Shooting with a truncated series for a quadratic-plus-quartic potential on the line

(a) A particle on the line has H = −d²/dx² + V with V = x⁴/2 − x²/4 (ħ²/2m = 1). E₀ is its lowest energy. Enclose E₀ with a few terms of a Taylor series.
(b) As in (a), with V = x⁴ − x²/4.
(c) As in (a), with V = 2x⁴ − x²/4.

(a) The ground state has no node, so work among even states. By symmetry all formulas are written for x > 0.

Solve (H − E)Pφ = 0 by a series P = Σcₙxⁿ with c₀ = 1, and cut it off, leaving (H − E)Pφ = Rφ. If P > 0 and R ≥ 0, Barta's inequality gives E₀ ≥ E. If R ≤ 0 up to a first zero of P, then Pφ cut off there is a trial state, and E₀ ≤ E.

With E = 3/5 and φ = e^(−3x²/4), n(n − 1)cₙ = (3n − 51/10)cₙ₋₂ − (5/2)cₙ₋₄ + (1/2)cₙ₋₆. So c₂ = (9/10)/2 = 9/20 and c₄ = (621/200 − 5/2)/12 = 121/2400. Stopping there,
  P = 121x⁴/2400 + 9x²/20 + 1 > 0
  R = 121x⁸/4800 + 19x⁶/192 + 203x⁴/8000 ≥ 0
so E₀ ≥ 3/5 = 0.6.

With E = 4/5 and φ = e^(−x²/2), n(n − 1)cₙ = (2n − 19/5)cₙ₋₂ − (5/4)cₙ₋₄ + (1/2)cₙ₋₆. So c₂ = (1/5)/2 = 1/10 and c₄ = (21/50 − 5/4)/12 = −83/1200. Stopping there,
  P(3) = 1 + 9/10 − 2241/400 < 0
  −R = 83x⁸/2400 − 131x⁶/960 + 1153x⁴/6000 = (83/2400)x⁴(x² − 2)² + 3x⁶/1600 + 323x⁴/6000 ≥ 0 up to x = 3
so E₀ ≤ 4/5 = 0.8.

So 0.600 ≤ E₀ ≤ 0.800, a gap of 27% of the zero-point energy (0.754). Numerically (uncertified) E₀ ≈ 0.7230. On the same scale the lower bound misses it by 16%, and the upper by 10%.

(b) With E = 3/4 and φ = e^(−3x²/4), n(n − 1)cₙ = (3n − 21/4)cₙ₋₂ − (5/2)cₙ₋₄ + cₙ₋₆. So c₂ = (3/4)/2 = 3/8 and c₄ = (81/32 − 5/2)/12 = 1/384. Stopping there,
  P = x⁴/384 + 3x²/8 + 1 > 0
  R = x⁸/384 + 283x⁶/768 + 49x⁴/512 ≥ 0
so E₀ ≥ 3/4 = 0.75.

With E = 11/10 and φ = e^(−3x²/4), n(n − 1)cₙ = (3n − 28/5)cₙ₋₂ − (5/2)cₙ₋₄ + cₙ₋₆. So c₂ = (2/5)/2 = 1/5 and c₄ = (32/25 − 5/2)/12 = −61/600. Stopping there,
  P(3) = 1 + 9/5 − 1647/200 < 0
  −R = 61x⁸/600 − 109x⁶/240 + 1141x⁴/1500 = (61/600)x⁴(x² − 545/244)² + 247369x⁴/976000 ≥ 0 up to x = 3
so E₀ ≤ 11/10 = 1.1.

So 0.750 ≤ E₀ ≤ 1.100, a gap of 36% of the zero-point energy (0.983). Numerically (uncertified) E₀ ≈ 0.9676. On the same scale the lower bound misses it by 22%, and the upper by 13%.

(c) With E = 11/10 and φ = e^(−3x²/4), n(n − 1)cₙ = (3n − 28/5)cₙ₋₂ − (5/2)cₙ₋₄ + 2cₙ₋₆. So c₂ = (2/5)/2 = 1/5, c₄ = (32/25 − 5/2)/12 = −61/600 and c₆ = (−1891/1500 − 1/2 + 2)/30 = 359/45000. Stopping there,
  P = 359x⁶/45000 − 61x⁴/600 + x²/5 + 1 = (x² − 15/2)²(359x²/45000 + 4/225) + x⁴/4500 + 43x²/2400 > 0
  R = 359x¹⁰/22500 − 4019x⁸/18000 + 360431x⁶/450000 = (359/22500)x⁶(x² − 7)² + x⁸/10000 + 8611x⁶/450000 ≥ 0
so E₀ ≥ 11/10 = 1.1.

With E = 7/5 and φ = e^(−x²), n(n − 1)cₙ = (4n − 37/5)cₙ₋₂ − (17/4)cₙ₋₄ + 2cₙ₋₆. So c₂ = (3/5)/2 = 3/10, c₄ = (129/50 − 17/4)/12 = −167/1200 and c₆ = (−13861/6000 − 51/40 + 2)/30 = −9511/180000. Stopping there,
  P(2) = 1 + 6/5 − 167/75 − 19022/5625 < 0
  −R = 9511x¹⁰/90000 + 38713x⁸/720000 + 65027x⁶/600000 ≥ 0 up to x = 2
so E₀ ≤ 7/5 = 1.4.

So 1.10 ≤ E₀ ≤ 1.40, a gap of 24% of the zero-point energy (1.27). Numerically (uncertified) E₀ ≈ 1.263. On the same scale the lower bound misses it by 13%, and the upper by 11%.